Bazley's bounds for two anyons with statistics parameter 3/4 in a trap, with van der Waals repulsion

Two anyons in a plane gain the phase exp(iπα), α = 3/4, on exchange, and their wavefunction vanishes at contact. They have H = ½(p₁² + p₂² + r₁² + r₂²) + V in oscillator units, with V = 30/r⁶ at distance r. E is the lowest level with relative angular momentum −2 + α and an unexcited centre of mass.

Bounds are rounded outwards (lower ones down, upper ones up). Gaps come from the printed numbers.

Write the state as f(r) times the free r^(5/4) exp(−r²/4). On f, H = 13/4 + K + V, and means ⟨…⟩ have the weight r^(7/2) exp(−r²/2). Here Krᵏ = k rᵏ − k(k + 5/2) rᵏ⁻², so Kr² = −9 + 2r². ⟨Krᵏ⟩ = 0 gives ⟨r²⟩ = 9/2, ⟨r⁴⟩ = 117/4, ⟨r⁶⟩ = 1989/8, ⟨r⁸⟩ = 41769/16 and ⟨r¹⁰⟩ = 1044225/32.

K has eigenfunctions f₀ = 1 and f₁ = 1 − (2/9)r², at 0 and 2, and ⟨f₁²⟩ = ⟨1 − (4/9)r² + (4/81)r⁴⟩ = 1 − 2 + 13/9 = 4/9. If P projects on the first n, Schwarz's inequality gives Bazley's V ≥ P(PV⁻¹P)⁻¹P. K plus this smaller operator is an n × n matrix with all other levels untouched, so its levels are lower bounds. V⁻¹ = r⁶/30 needs
⟨f₀|r⁶|f₀⟩ = ⟨r⁶⟩ = 1989/8
⟨f₀|r⁶|f₁⟩ = ⟨r⁶ − (2/9)r⁸⟩ = 1989/8 − 4641/8 = −663/2
⟨f₁|r⁶|f₁⟩ = ⟨r⁶ − (4/9)r⁸ + (4/81)r¹⁰⟩ = 1989/8 − 4641/4 + 38675/24 = 4199/6.
Normalized, V⁻¹ ≈ [[8.287, −16.57], [−16.57, 52.49]], which is inverted before rounding.
n = 1 gives the level 30/(1989/8) ≈ 0.121 < 2, so E − 13/4 ≥ 0.120.
For n = 2, inverting and adding K gives [[0.3275, 0.1034], [0.1034, 2.0517]], with lowest eigenvalue 1.1896 − √(0.8621² + 0.1034²) ≈ 0.321 < 4, so E − 13/4 ≥ 0.321.

Against the weight's r^(7/2), ⟨r⁻⁶⟩ diverges, so first-order theory gives no upper bound. Here are the bounds on E − 13/4, with gaps relative to V's shift of this level, about 0.870.
n | lower | below the final upper bound
1 | 0.120 | 86%
2 | 0.321 | 63%
4 | 0.696 | 20%
8 | 0.856 | 1.6%
16 | 0.8617 | 0.95%
32 | 0.86962 | 0.040%
Inner projections and Rayleigh–Ritz on 24 powers of r, odd ones included and the trial ones starting at r (0.22 s), give 0.869941 ≤ E − 13/4 ≤ 0.869972. Altogether 4.119941 ≤ E ≤ 4.119972.